A one-dimensional mixture of three Bose gases with contact repulsion

Spinless particles fill an infinite line, with ħ = 1, total density 1 and pair potentials λc δ(x − x′). We bound the ground-state energy per particle, E, at λ = 0.02, 0.2, 1 and 10.

Species | Density | Mass | c with A | c with B | c with C
A (boson) | 0.4 | 1 | 4 | 2 | 4
B (boson) | 0.1 | 1 | 2 | 2 | 3
C (boson) | 0.5 | 1 | 4 | 3 | 4

Bounds on E and e(γ) are rounded outwards (lower ones down, upper ones up). Gaps come from the printed numbers.

A Lieb–Liniger gas of density n, inverse mass μ and coupling g has the energy density μn³e(γ)/2, with γ = g/(μn). Here e rises from γ at weak coupling to π²/3, and is enclosed from its integral equation, at the unrounded γ. The lowest state of any symmetry is bosonic, so this is a lower bound for any set of species that share μ and g. Split H into such pieces, where the μ's of those that hold a species add to at most its 1/mass, and the g's of those that hold a pair to at most its λc. The pieces' energies add to a lower bound.

λ | Piece | n | μ | g | γ | e(γ) ≥ | Energy
0.02 | ABC | 1 | 0.53 | 0.04 | 0.0755 | 0.067041 | 0.0177659
0.02 | AC | 0.9 | 0.469 | 0.04 | 0.0948 | 0.082965 | 0.0141829
So E ≥ 0.031948. Unused coupling: BC 0.02.
0.2 | ABC | 1 | 0.53 | 0.4 | 0.755 | 0.5127 | 0.13587
0.2 | AC | 0.9 | 0.466 | 0.4 | 0.954 | 0.6162 | 0.10467
So E ≥ 0.2405. Unused coupling: BC 0.2.
1 | ABC | 1 | 0.55 | 2 | 3.64 | 1.506 | 0.4142
1 | AC | 0.9 | 0.45 | 2 | 4.94 | 1.758 | 0.2884
So E ≥ 0.702. Unused coupling: BC 1.
10 | ABC | 1 | 0.9 | 20 | 22.2 | 2.773 | 1.2479
10 | AC | 0.9 | 0.1 | 20 | 222 | 3.231 | 0.1178
So E ≥ 1.365. Unused coupling: BC 10.

From above, a group of species shares one Lieb–Liniger wavefunction, with μ averaged over its particles and g over its pairs. Groups that overlap are independent, and add the mean field λc n n′ for each two of their species. Separate domains divide the line; n is then the density inside one, and its energy is weighted by its share.

λ | Group | Domain (share) | n | μ | g | γ | e(γ) ≤ | Energy
0.02 | AB | 1 (0.48) | 25/24 | 1 | 0.0656 | 0.0630 | 0.056527 | 0.0153339
0.02 | C | 2 (0.52) | 25/26 | 1 | 0.08 | 0.0832 | 0.073467 | 0.0169811
So E ≤ 0.032315.
0.2 | AB | 1 (0.48) | 25/24 | 1 | 0.656 | 0.630 | 0.4431 | 0.12020
0.2 | C | 2 (0.52) | 25/26 | 1 | 0.8 | 0.832 | 0.5541 | 0.12807
So E ≤ 0.2483.
1 | AB | 1 (0.49) | 50/49 | 1 | 3.28 | 3.21 | 1.407 | 0.3663
1 | C | 2 (0.51) | 50/51 | 1 | 4 | 4.08 | 1.601 | 0.3847
So E ≤ 0.751.
10 | AB | 1 (0.5) | 1 | 1 | 32.8 | 32.8 | 2.925 | 0.7313
10 | C | 2 (0.5) | 1 | 1 | 40 | 40.0 | 2.985 | 0.7463
So E ≤ 1.478.

Method | λ = 0.02 | λ = 0.2 | λ = 1 | λ = 10
E ≥, pieces of one species (0.02 s per λ) | 0.013825 | 0.0907 | 0.209 | 0.298
E ≥, pieces of up to two species (0.06 s) | 0.028638 | 0.2134 | 0.610 | 1.099
E ≥, pieces of up to three species (0.07 s) | 0.031948 | 0.2405 | 0.702 | 1.365
E ≤, all independent | 0.034426 | 0.2969 | 1.240 | 10.599
E ≤, one group | 0.033075 | 0.2536 | 0.763 | 1.482
E ≤, all apart | 0.033437 | 0.2549 | 0.761 | 1.480
E ≤, best grouping | 0.032315 | 0.2483 | 0.751 | 1.478
best gap/upper bound | 1.1% | 3.1% | 6.5% | 7.6%